A particle in a polyiamond of 43 triangles

·· ·· ▼A ▲B ▼C ▲D ▼E ·· ··
·· ▼F ▲G ▼H ▲I ▼J ▲K ▼L ··
▼M ▲N ▼O ▲P ▼Q ▲R ▼S ▲T ··
▲U ▼V ▲W ▼X ▲Y ▼Z ▲a ▼b ▲c
▼d ▲e ▼f ▲g ▼h ▲i ▼j ▲k ▼l
·· ▼m ·· ▼n ·· ▼o ▲p ▼q ··

These equilateral triangles of side 1 are joined along their common edges. Bound the lowest eigenvalue λ₁ of the continuum −∇² with hard walls. Where is the particle?

Bounds are rounded outwards (lower ones down, upper ones up), and the tabulated levels μ are rounded down. Gaps come from the printed bounds.

The area is 43√3/4, so Faber–Krahn gives λ₁ ≥ 0.9757. Along the three lattice directions, chord lengths ℓ are at most (6, 5, 5) in X and Z; (6, 6, 4) in I and Q; (5, 5, 5) in Y and h. Each chord costs at least π²/ℓ², |∇ψ|² is 2/3 of the three squared derivatives' sum, and no triangle, listed or not, has a smaller Σ1/ℓ² than the first, so λ₁ ≥ (2π²/3)(1/36 + 1/25 + 1/25) ≥ 0.7091.

Crouzeix–Raviart functions are linear on each triangle and match only at edge midpoints. Their lowest level μ obeys μu = 16u − 4s, where s sums u over the other edges of an edge's two triangles. By Collatz–Wielandt, the largest s/u for any positive u on the 53 inner edges bounds μ from below:

edge | u | s | s/u ≤
AB | 16 | 20 + 39 = 59 | 3.688
BC | 20 | 16 + 39 + 20 = 75 | 3.750
BH | 39 | 16 + 20 + 49 + 61 = 146 | 3.744
CD | 20 | 20 + 16 + 39 = 75 | 3.750
DE | 16 | 20 + 39 = 59 | 3.688
DJ | 39 | 20 + 16 + 61 + 47 = 144 | 3.693
FG | 28 | 49 + 56 = 105 | 3.750
GH | 49 | 39 + 28 + 56 + 61 = 184 | 3.756
GO | 56 | 28 + 49 + 55 + 77 = 209 | 3.733
HI | 61 | 39 + 49 + 61 + 80 = 229 | 3.755
IJ | 61 | 39 + 61 + 80 + 47 = 227 | 3.722
IQ | 80 | 61 + 61 + 89 + 87 = 298 | 3.725
JK | 47 | 39 + 61 + 26 + 50 = 176 | 3.745
KL | 26 | 47 + 50 = 97 | 3.731
KS | 50 | 47 + 26 + 71 + 41 = 185 | 3.700
MN | 27 | 55 + 46 = 101 | 3.741
NO | 55 | 56 + 27 + 46 + 77 = 206 | 3.746
NV | 46 | 27 + 55 + 32 + 58 = 172 | 3.740
OP | 77 | 56 + 55 + 89 + 89 = 289 | 3.754
PQ | 89 | 80 + 77 + 89 + 87 = 333 | 3.742
PX | 89 | 77 + 89 + 79 + 89 = 334 | 3.753
QR | 87 | 80 + 89 + 71 + 86 = 326 | 3.748
RS | 71 | 50 + 87 + 86 + 41 = 264 | 3.719
RZ | 86 | 87 + 71 + 88 + 76 = 322 | 3.745
ST | 41 | 50 + 71 + 32 = 153 | 3.732
Tb | 32 | 41 + 52 + 26 = 119 | 3.719
UV | 32 | 46 + 14 + 58 = 118 | 3.688
Ud | 14 | 32 + 18 = 50 | 3.572
VW | 58 | 46 + 32 + 79 + 60 = 217 | 3.742
WX | 79 | 89 + 58 + 60 + 89 = 296 | 3.747
Wf | 60 | 58 + 79 + 38 + 49 = 224 | 3.734
XY | 89 | 89 + 79 + 88 + 78 = 334 | 3.753
YZ | 88 | 86 + 89 + 78 + 76 = 329 | 3.739
Yh | 78 | 89 + 88 + 57 + 58 = 292 | 3.744
Za | 76 | 86 + 88 + 52 + 58 = 284 | 3.737
ab | 52 | 32 + 76 + 58 + 26 = 192 | 3.693
aj | 58 | 76 + 52 + 50 + 39 = 217 | 3.742
bc | 26 | 32 + 52 + 12 = 96 | 3.693
cl | 12 | 26 + 19 = 45 | 3.750
de | 18 | 14 + 38 + 15 = 67 | 3.723
ef | 38 | 60 + 18 + 15 + 49 = 142 | 3.737
em | 15 | 18 + 38 = 56 | 3.734
fg | 49 | 60 + 38 + 57 + 29 = 184 | 3.756
gh | 57 | 78 + 49 + 29 + 58 = 214 | 3.755
gn | 29 | 49 + 57 = 106 | 3.656
hi | 58 | 78 + 57 + 50 + 32 = 217 | 3.742
ij | 50 | 58 + 58 + 32 + 39 = 187 | 3.740
io | 32 | 58 + 50 + 11 = 119 | 3.719
jk | 39 | 58 + 50 + 19 + 18 = 145 | 3.718
kl | 19 | 12 + 39 + 18 = 69 | 3.632
kq | 18 | 39 + 19 + 8 = 66 | 3.667
op | 11 | 32 + 8 = 40 | 3.637
pq | 8 | 18 + 11 = 29 | 3.625

So μ ≥ 16 − 4×184/49 = 48/49, from GH and fg. Liu's bound 1/λ₁ ≤ 1/μ + (0.1893h)² allows for what such functions miss on triangles of side h. With h = 1 it gives λ₁ ≥ 0.9463. From above, take a continuous piecewise linear ψ with these values on the lattice with h = 1/2, where dots lie on the wall:

         ·   ·   ·   ·   ·   ·   ·
           ·   1   3   3   1   ·
     ·   ·   ·   5   7   5   ·   ·   ·
       ·   3   7  10  10   7   3   ·
 ·   ·   ·   8  13  15  13   8   ·
   ·   3   8  14  17  17  14   8   ·
     ·   7  13  17  19  17  13   7   ·
   ·   5  10  15  18  18  16  11   5   ·
 ·   3   7  10  13  15  14  12   8   3   ·
   ·   3   5   7   9  10  10   8   4   ·
     ·   1   ·   3   ·   5   5   3   ·
       ·   ·   ·   ·   ·   2   2   ·
         ·       ·       ·   ·   ·

With Σψ² = 6494 and Σψψ′ = 17899 over neighbouring pairs, λ₁ ≤ 32(19482 − 17899)/(19482 + 17899) ≤ 1.356. On finer meshes, the same two methods give:

h | edges | μ | lower | upper | gap/upper | time
1/2 | 235 | 1.1659 | 1.153 | 1.343 | 14% | 20 ms
1/4 | 986 | 1.2125 | 1.209 | 1.282 | 5.7% | 30 ms
1/8 | 4036 | 1.231 | 1.230 | 1.260 | 2.4% | 70 ms
1/16 | 16328 | 1.239 | 1.238 | 1.251 | 1.0% | 0.9 s (also bounding λ₂ to λ₅)

Given λ₂ ≥ 2.77 from the last mesh, Lehmann–Goerisch with 3509 quartic functions narrows this to 1.244796 ≤ λ₁ ≤ 1.244846.

From the largest down, the probabilities in the best trial state, and in brackets those of the Crouzeix–Raviart eigenvector at h = 1 (both uncertified), are Y 8.5% (7.5%), Z 8.4% (7.1%), X 8.4% (7.8%), Q 8.1% (7.5%), P 8.0% (7.7%), R 7.7% (6.7%), a 4.8% (3.8%), W 4.5% (4.6%), I 4.5% (4.7%), h 4.1% (4.4%), O 3.6% (4.3%), S 3.1% (3.0%) and the other 31 together 26.3% (30.9%).